14 strictly correlated electrons in a three-dimensional harmonic dot

In continuous three-dimensional space, 14 electrons have the angle-averaged density ρ of oscillator orbitals of unit length, with four internal states. By radial nodes and angular momentum, the occupations are 4 in (0, 0) and 10 in (0, 1). Pairs at distance d repel with w = 1/d. V is the least mean repulsion of any plan, a joint distribution of the 14 positions with density ρ.

Bounds on V are rounded outwards (lower ones down, upper ones up), and percentages come from the printed numbers unless stated otherwise. Each ⟨1/r⟩_k is rounded up.

A simple plan puts electron k in the k-th concentric shell of unit charge, in a random direction. By Newton's theorem it sees the inner ones as central charges, so V ≤ Σ(k − 1)⟨1/r⟩_k ≤ 1·1.32 + 2·1.10 + 3·0.972 + 4·0.883 + 5·0.813 + 6·0.756 + 7·0.706 + 8·0.661 + 9·0.619 + 10·0.577 + 11·0.535 + 12·0.487 + 13·0.414 ≤ 57.3.

Upper bounds. The mean number N(r) within r is 1, 2, … at r = 0.672, 0.846, 0.975, 1.08, 1.18, 1.28, 1.37, 1.47, 1.57, 1.67, 1.80, 1.95, 2.18. Cut ρ into 2800 thin shells of equal weight, deal them into 200 equally likely configurations, optimize each one's angles and rotate it at random. Placing electrons at N(r) = t, 1 + t, 2 + t, … for 0 < t < 1 gives V ≤ 49.101, the zigzag t, 2 − t, 2 + t, 4 − t, 4 + t, … gives 49.047, and annealing the deal gives 49.026 (13 s).

Lower bounds. Suppose w ≥ g = u(r) + u(r′) + Σ_{l≤L} K_l(r, r′) P_l(cos θ) at all radii and mutual angles θ, where each kernel K_l is positive semidefinite. Summed over all pairs and self-pairs, its term is a sum of squared multipole moments, which average at least those of ρ (zero for l > 0). So V ≥ 13∫ρu + ½∬ρρK₀ − ½Σ∫ρK_l(r, r). A semidefinite program finds g in 20 radial splines, and interval arithmetic checks it everywhere, lowering it slightly where needed. Gaps to the best plan are relative to its repulsion:
L | unknowns | V ≥ | gap | time | g at r = r′ = 1.4
0 | 210 | 34.872 | 29% | 5 s | 0.357
1 | 420 | 45.772 | 6.6% | 10 s | 0.504 + 0.221 cos θ
2 | 630 | 47.996 | 2.1% | 10 s | 0.550 + 0.295 cos θ + 0.101 P₂
3 | 840 | 48.868 | 0.32% | 14 s | 0.581 + 0.350 cos θ + 0.167 P₂ + 0.059 P₃
4 | 1050 | 48.979 | 0.096% | 17 s | 0.594 + 0.374 cos θ + 0.199 P₂ + 0.084 P₃ + 0.022 P₄
6 | 1470 | no gain | 0.096% | 25 s | 0.594 + 0.374 cos θ + 0.200 P₂ + 0.084 P₃ + 0.022 P₄
Terms of g under 0.0005 in size are left out.

So 48.979 ≤ V ≤ 49.026. What follows is uncertified. In the best plan, multipole fluctuations account for 3% of the unrounded gap (l = 0), 6% (l = 1), 7% (l = 2), 6% (l = 3) and 13% (l = 4). The rest is any other l, w − g on the plan's pairs, and discretization.

The bound's derivative approximates the Kantorovich potential v = δV/δρ; a trap −v would balance the repulsion. The last three columns are averages over the best plan, for an electron at r and for the count within r:
r | N(r) | ρ | v − v(2.6) | r² × outward force | distance to nearest neighbour | count's variance
0.4 | 0.20 | 0.78 | 5.13 | 0.21 | 1.2 | 0.2
0.57 | 0.60 | 0.80 | 4.86 | 0.61 | 1.2 | 0.3
0.85 | 2.03 | 0.77 | 4.25 | 1.86 | 1.2 | 0.4
1 | 3.22 | 0.70 | 3.85 | 2.78 | 1.2 | 3.3
1.2 | 5.17 | 0.58 | 3.28 | 4.15 | 1.2 | 1.5
1.3 | 6.24 | 0.51 | 2.99 | 4.94 | 1.2 | 0.6
1.4 | 7.31 | 0.43 | 2.70 | 5.68 | 1.2 | 1.8
1.6 | 9.33 | 0.29 | 2.14 | 6.97 | 1.3 | 3.0
1.7 | 10.23 | 0.23 | 1.88 | 7.53 | 1.4 | 1.7
1.9 | 11.69 | 0.14 | 1.38 | 8.49 | 1.5 | 0.4
2.3 | 13.34 | 0.036 | 0.523 | 9.90 | 1.8 | 0.8
2.6 | 13.80 | 0.010 | 0 | 10.66 | 2.0 | 0.2

How closely the rounded series for g follow w at r = r′ = 1.4 (rounded and not yet lowered, they can slightly exceed it):
θ | w | L = 1 | L = 2 | L = 4 | L = 6
15° | 2.736 | 0.717 | 0.926 | 1.217 | 1.218
30° | 1.380 | 0.695 | 0.869 | 1.070 | 1.071
45° | 0.933 | 0.660 | 0.784 | 0.884 | 0.885
60° | 0.714 | 0.615 | 0.685 | 0.713 | 0.713
75° | 0.587 | 0.561 | 0.586 | 0.585 | 0.585
90° | 0.505 | 0.504 | 0.500 | 0.503 | 0.502
105° | 0.450 | 0.447 | 0.433 | 0.450 | 0.449
120° | 0.412 | 0.394 | 0.390 | 0.413 | 0.412
150° | 0.370 | 0.313 | 0.358 | 0.368 | 0.368
180° | 0.357 | 0.283 | 0.356 | 0.357 | 0.358

Each program's dual is a relaxed pair distribution. In any plan 14 + 2⟨Σ_{i<j} P_l(cos θ)⟩ is a mean square, but these distributions need to keep it nonnegative only for l ≤ L:
l | L = 1 | L = 2 | L = 4 | L = 6 | plan
1 | 0.3 | 0.02 | 0.02 | 0.02 | 0.03
2 | −73 | 1.4 | 1.0 | 1.0 | 1.4
3 | 34 | −65 | 2.4 | 2.5 | 0.9
4 | 73 | 81 | 1.5 | 1.4 | 0.8
5 | −9 | 3 | 6 | 7 | 2.4
6 | −29 | 51 | 56 | 56 | 53